Bounds on the addition energy of a 12-site piece of the triangular lattice in the extended Hubbard model

The sites, with one orbital each, lie on a triangular grid:

   1   2
     3       4   5
       6   7   8
 9  10      11  12

The 16 nearest-neighbour bonds are 1–2–3, 4–5, 6–7–8, 9–10, 11–12, 1–3, 3–6, 4–7, 4–8, 5–8, 6–10, 7–11, 8–11 and 8–12. The Hamiltonian is H = −t Σ hᵢⱼ + U Σ nᵢ↑nᵢ↓ + V Σ (nᵢ − 1)(nⱼ − 1), where hᵢⱼ = Σσ (c†ᵢσ cⱼσ + h.c.) hops along a bond. Here t = 1, U = 3 and V = 1.5 on the bonds, so energies are in units of t.

E(N) is the lowest energy of this finite lattice model with N electrons and any spin. We bound Δ = E(12) + E(10) − 2E(11).

Bounds are rounded outwards (lower ones down, upper ones up). Differences and percentages come from the printed numbers.

The one-electron levels are −3.2996, −2.2449, −1.4285, −1, −0.5517, 0.2292, 1 (three times), 1.4744, 1.5930 and 2.2280, so 11 free electrons leave an open shell, with one in the orbital at 0.2292. Site by site, the frontier orbital is (0.21, 0.21, −0.26, 0.18, −0.38, −0.36, 0.43, −0.09, 0.38, −0.09, 0.18, −0.38) at 0.2292. The interaction alone is least for occupations such as 210102021010, 210202021010 and 111111111111, with 10, 11 and 12 electrons.

energy | N = 10 | N = 11 | N = 12 | second difference
free electrons | −17.0494 | −16.8202 | −16.5910 | 0.0000
least interaction energy | −1.5 | 0 | 0 | −1.5
best determinant found (upper bounds) | −13.687 | −12.838 | −11.156 | 0.833
Lanczos vector (upper bounds) | −14.414 | −13.499 | −12.010 | 0.574

The Lanczos vectors have spins 0, 1/2 and 0. To prove Δ > 0, lower bounds on E(10) and E(12) must add up to more than 2×(−13.499) = −26.998. For each N we minimize ⟨H⟩ over moments for which ⟨A†B⟩ is a positive semidefinite matrix and ⟨A†(Σnᵢ − N)⟩ = 0, averaging over the four permutations of the sites that preserve H, and verify the dual solution in interval arithmetic. For N = 11 every multiplet has a member with total Sᶻ = ½, so that is fixed too. Rung 0 draws A and B from 1, cᵢσ, nᵢ, nᵢ↑nᵢ↓, cᵢ↑cᵢ↓ and the spins Sᵢ, and each later rung adds a family, all together with adjoints, spin-rotated images and i ↔ j.

rung | added | most moments | seconds | E(10) ≥ | E(11) ≥ | E(12) ≥ | Δ ≥ | Δ ≤
0 | – | 538 | 0.4 | −19.214 | −18.339 | −16.960 | −9.176 | 10.254
1 | nᵢ↓cᵢ↑ on the 12 sites | 772 | 0.6 | −18.072 | −17.128 | −15.750 | −6.824 | 7.832
2 | c†ᵢσ cⱼσ′ and cᵢσ cⱼσ′ on the 16 bonds | 2412 | 7.7 | −15.125 | −14.190 | −12.768 | −0.895 | 1.956
3 | Sᶻᵢcⱼ↑ + S⁻ᵢcⱼ↓ on the 16 bonds | 3405 | 22 | −15.071 | −14.143 | −12.700 | −0.773 | 1.862

No rung decides the sign of Δ, which the trial states put at 0.574. The last brackets on the three energies are 0.657, 0.644 and 0.690 wide, which makes that on Δ 2.635 wide, or 459% of the trial states' |Δ|.

Rung 2 gives these bounds when it is told less about the sector.

rung 2 with | E(10) ≥ | E(11) ≥ | E(12) ≥ | Δ ≥ | Δ ≤
no condition on Sᶻ | −15.125 | −14.352 | −12.768 | −0.895 | 2.280
only ⟨Σnᵢ⟩ = N | −15.127 | −14.352 | −12.772 | −0.901 | 2.280

These are some of the last rung's uncertified moments, with the symmetry-averaged trial states' in brackets.

moment | N = 10 | N = 11 | N = 12
⟨n₁⟩ | 0.717 (0.682) | 0.811 (0.806) | 0.909 (0.903)
⟨n₃⟩ | 0.819 (0.769) | 0.949 (1.016) | 1.030 (1.087)
⟨n₄⟩ | 0.819 (0.797) | 0.843 (0.777) | 0.905 (0.846)
⟨n₅⟩ | 0.848 (0.865) | 1.006 (1.035) | 1.137 (1.163)
⟨n₆⟩ | 0.884 (0.868) | 0.917 (0.819) | 1.031 (1.029)
⟨n₇⟩ | 0.974 (1.022) | 1.114 (1.236) | 1.175 (1.258)
⟨n₈⟩ | 0.812 (0.780) | 0.771 (0.734) | 0.738 (0.715)
Σ⟨nᵢ↑nᵢ↓⟩ | 1.658 (1.684) | 2.018 (2.138) | 2.474 (2.494)

Around other electron numbers, rung 2 gives:

N | E(N) ≥ | E(N) ≤ | Δ ≥ | trial Δ | Δ ≤
7 | −12.485 | −11.932 | – | – | –
8 | −14.163 | −13.489 | −0.419 | 0.723 | 2.071
9 | −14.912 | −14.323 | −0.642 | 0.743 | 1.921
10 | −15.125 | −14.414 | −0.274 | 1.006 | 2.428
11 | −14.190 | −13.499 | −0.895 | 0.574 | 1.956
12 | −12.768 | −12.010 | −0.610 | 1.020 | 2.536
13 | −10.440 | −9.501 | −1.380 | 0.289 | 2.167
14 | −7.614 | −6.703 | −1.077 | 0.910 | 2.732
15 | −4.043 | −2.995 | – | – | –